Sums of squares for a spin-½ chain with XXZ, YZY and ZZ terms

Each site n ∈ ℤ has a spin ½, with Pauli matrices Xₙ, Yₙ, Zₙ, and

H = Σₙ [−XₙXₙ₊₁Zₙ₊₂ − 2 YₙZₙ₊₁Yₙ₊₂ + ZₙZₙ₊₁].

Bound the ground-state energy per site, e, by writing H as a constant plus squares.

Bounds are rounded outwards (lower ones down, upper ones up), but values after ≈ are rounded to the nearest. Gaps come from the printed numbers.

Term by term, e ≥ −4. Anticommuting terms do better, with a term shared among its translates where that helps: (−0.5X₁X₂Z₃ − 2Y₁Z₂Y₃ + Z₂Z₃ − 0.5X₃X₄Z₅)² = 5.5, so e ≥ −√5.5 ≥ −2.346.

A square A†A has a nonnegative mean, and a Pauli string's lies in [−1, 1]. Write ≃ for equality once summed over translates.
A = 5 + 2Z₂Z₃ − iX₁Y₃ − X₁X₂Z₃ − 5Y₁Z₂Y₃ − X₃X₄Z₅ has A†A = 57 + 10Z₁Z₂ + 2X₂X₃ + 20Z₂Z₃ − 10X₁X₂Z₃ − 4X₁Z₂X₃ − 50Y₁Z₂Y₃ − 10X₃X₄Z₅ − 2X₁Z₃X₄Z₅ ≃ 57 + 2X₁X₂ + 30Z₁Z₂ − 20X₁X₂Z₃ − 4X₁Z₂X₃ − 50Y₁Z₂Y₃ − 2X₁Z₃X₄Z₅.
B = 8 + 3Z₂Z₃ + iX₁Y₃ − 2X₁X₂Z₃ − 2X₃X₄Z₅ − 7Y₃Z₄Y₅ has B†B = 131 − 4X₂X₃ + 48Z₂Z₃ − 32X₁X₂Z₃ + 6X₁Z₂X₃ − 32X₃X₄Z₅ − 112Y₃Z₄Y₅ + 4X₁Z₃X₄Z₅ ≃ 131 − 4X₁X₂ + 48Z₁Z₂ − 64X₁X₂Z₃ + 6X₁Z₂X₃ − 112Y₁Z₂Y₃ + 4X₁Z₃X₄Z₅.
The summand of H is then ≃ (1/60) A†A + (1/96) B†B − 1111/480 + (1/120) X₁X₂ + (1/240) X₁Z₂X₃ − (1/120) X₁Z₃X₄Z₅, so e ≥ −1111/480 − 1/120 − 1/240 − 1/120 = −1121/480 ≈ −2.3354.

Matrix-product states of bond dimension χ give e ≤ −1.490 (χ = 2), −1.99999 (χ = 4), −2.107 (χ = 8) and −2.129 (χ = 16 to 32). From its unrounded means, the best has ⟨A†A⟩ = 3.86 and ⟨B†B⟩ = 11.6. With their weights these contribute 0.064 + 0.121 = 0.185 to its excess of about 0.206 over −1121/480, and the leftover strings the rest. The best product state found has −1.250, which puts the correlation energy at about 0.879. Gaps to −2.129 below are fractions of that.

A semidefinite program finds the best squares built from all strings, of limited length, in a window of sites, with leftover terms of H bounded by their size:

most factors | most sites spanned | window | strings | e ≥ | gap | time
1 | 1 | 4 | 13 | −4 | 213% | 0.01 s
1 | 1 | 12 | 37 | −4 | 213% | 0.02 s
2 | 2 | 4 | 40 | −2.450 | 37% | 0.03 s
2 | 2 | 10 | 112 | −2.376 | 28% | 0.09 s
2 | 3 | 6 | 100 | −2.239 | 13% | 0.06 s
3 | 3 | 4 | 112 | −2.299 | 19% | 0.06 s
3 | 3 | 6 | 208 | −2.165 | 4.1% | 0.4 s
2 | 3 | 10 | 184 | −2.230 | 11% | 0.4 s
3 | 3 | 8 | 304 | −2.153 | 2.7% | 3 s
3 | 4 | 6 | 397 | −2.151 | 2.5% | 3 s

So −2.151 ≤ e ≤ −2.129. The lower bound comes from the row (3, 4, 6), by a separate certificate that is not printed.

uncertified mean | best row's optimum | trial state
XₙXₙ₊₁Zₙ₊₂ | 0.156 | 0.128
YₙZₙ₊₁Yₙ₊₂ | 0.910 | 0.931
ZₙZₙ₊₁ | −0.176 | −0.140
XₙXₙ₊₁ | 0.025 | 0.020
XₙZₙ₊₁Xₙ₊₂ | −0.065 | −0.028
XₙZₙ₊₂Xₙ₊₃Zₙ₊₄ | −0.021 | −0.003